A wire network of four cells at flux 1/10 per square

· · · 1 2
· 3 · 1 ·
4 3 3 3 ·
3 3 3 3 ·
3 · · · ·

Equal digits mark the unit squares of one cell, and thin wires follow the cells' outlines. With f = 1/10 flux quanta per square, bound the lowest eigenvalue λ of (−i d/ds − a)², where a is the vector potential along a wire and junctions are Kirchhoff. In a superconductor, λ sets the Little–Parks shift of Tc.

Bounds are rounded outwards (lower ones down, upper ones up). Percentages come from the printed bounds.

From the picture's lower left corner, the junctions are at A(4, 5), B(4, 4), C(1, 3), D(3, 3), E(4, 3), F(0, 2). A ring of length P whose flux is δ from an integer costs at least (2πδ/P)². Share out each wire's kinetic energy among rings:

cells enclosed | wires | P | flux | level | share | share×level ≥
1 | AB AD BE DE | 6 | 1/5 | π²/225 | 1/4 | 0.01096
2 | AB AB′ | 4 | 1/10 | π²/400 | 1/4 | 0.00616
3 | CD CF DE EF | 16 | 9/10 | π²/6400 | 1/4 | 0.00038
4 | CF CF′ | 4 | 1/10 | π²/400 | 1/4 | 0.00616
1, 2, 3, 4 | AB′ AD BE CD CF′ EF | 22 | 13/10 | 9π²/12100 | 3/4 | 0.00550

No wire's shares may exceed 1 in all, and each wire collects share×level from every ring through it. The phase θ is for later.

wire | cells beside it | ℓ | θ = 2πf∫x dy | share used | cost per probability
AB | 1, 2 | 1 | −4π/5 | 1/2 | 0.01096 + 0.00616 = 0.01712
AB′ | 2 | 3 | −π | 1 | 0.00616 + 0.00550 = 0.01166
AD | 1 | 3 | −6π/5 | 1 | 0.01096 + 0.00550 = 0.01646
BE | 1 | 1 | −4π/5 | 1 | 0.01096 + 0.00550 = 0.01646
CD | 3 | 4 | −π/5 | 1 | 0.00038 + 0.00550 = 0.00588
CF | 3, 4 | 2 | −π/5 | 1/2 | 0.00038 + 0.00616 = 0.00654
CF′ | 4 | 2 | 0 | 1 | 0.00616 + 0.00550 = 0.01166
DE | 1, 3 | 1 | 0 | 1/2 | 0.01096 + 0.00038 = 0.01134
EF | 3 | 9 | −9π/5 | 1 | 0.00038 + 0.00550 = 0.00588

The cheapest wire bounds the whole, so λ ≥ 0.00588, set by CD and EF. From above, London's trial state has constant modulus. If its phase winds (0, 0, 1, 0) times around the cells, its loop currents 2πj obey Kirchhoff's equations, with lengths as resistances and winding − flux as the source:

6j₁ − j₂ − j₃ = −1/5
−j₁ + 4j₂ = −1/10
−j₁ + 16j₃ − 2j₄ = 1 − 9/10
−2j₃ + 4j₄ = −1/10

Thus j ≈ (−0.039003, −0.034751, 0.000733, −0.024633), and Σj×(right side) ≈ 0.013812. Times 4π², over the total length 26, this gives λ ≤ 0.02098. The windings (0, 0, 0, 0) give the next-lowest value, 0.1212.

Solving on each wire gives an exact count. The levels below k² number Σ⌊kℓ/π⌋ plus the negative pivots of the Hermitian matrix with diagonal Σ cot kℓ and off-diagonals −Σexp(iθ)/sin kℓ.

Here every kℓ is below π, so only the pivots count.

k | pivots, A to F | count
0.1328 | 12.2, 9.57, 9.05, 10.1, 3.15, 0.0018 | 0
0.1329 | 12.2, 9.56, 9.05, 10.1, 3.14, −0.0021 | 1

The count gives 0.017635 ≤ λ ≤ 0.017663. The rings reach 33% of that upper bound, and London's exceeds it by 19%.

The three methods at this and other fields:

flux f | rings' bound, best shares | λ | London's bound | windings
1/12 | 0.00704 | 0.0164 to 0.0165 | 0.0178 | (0, 0, 1, 0)
1/10 | 0.00618 | 0.017635 to 0.017663 | 0.0210 | (0, 0, 1, 0)
1/6 | 0.0281 | 0.0501 to 0.0502 | 0.0709 | (0, 0, 2, 0)
1/4 | 0.0323 | 0.0639 to 0.0640 | 0.108 | (1, 0, 2, 0)
1/3 | 0.0163 | 0.0615 to 0.0616 | 0.103 | (1, 0, 3, 0)
5/12 | 0.0147 | 0.0636 to 0.0637 | 0.134 | (1, 0, 4, 0)
1/2 | 0.0355 | 0.0670 to 0.0671 | 0.200 | (1, 0, 5, 0)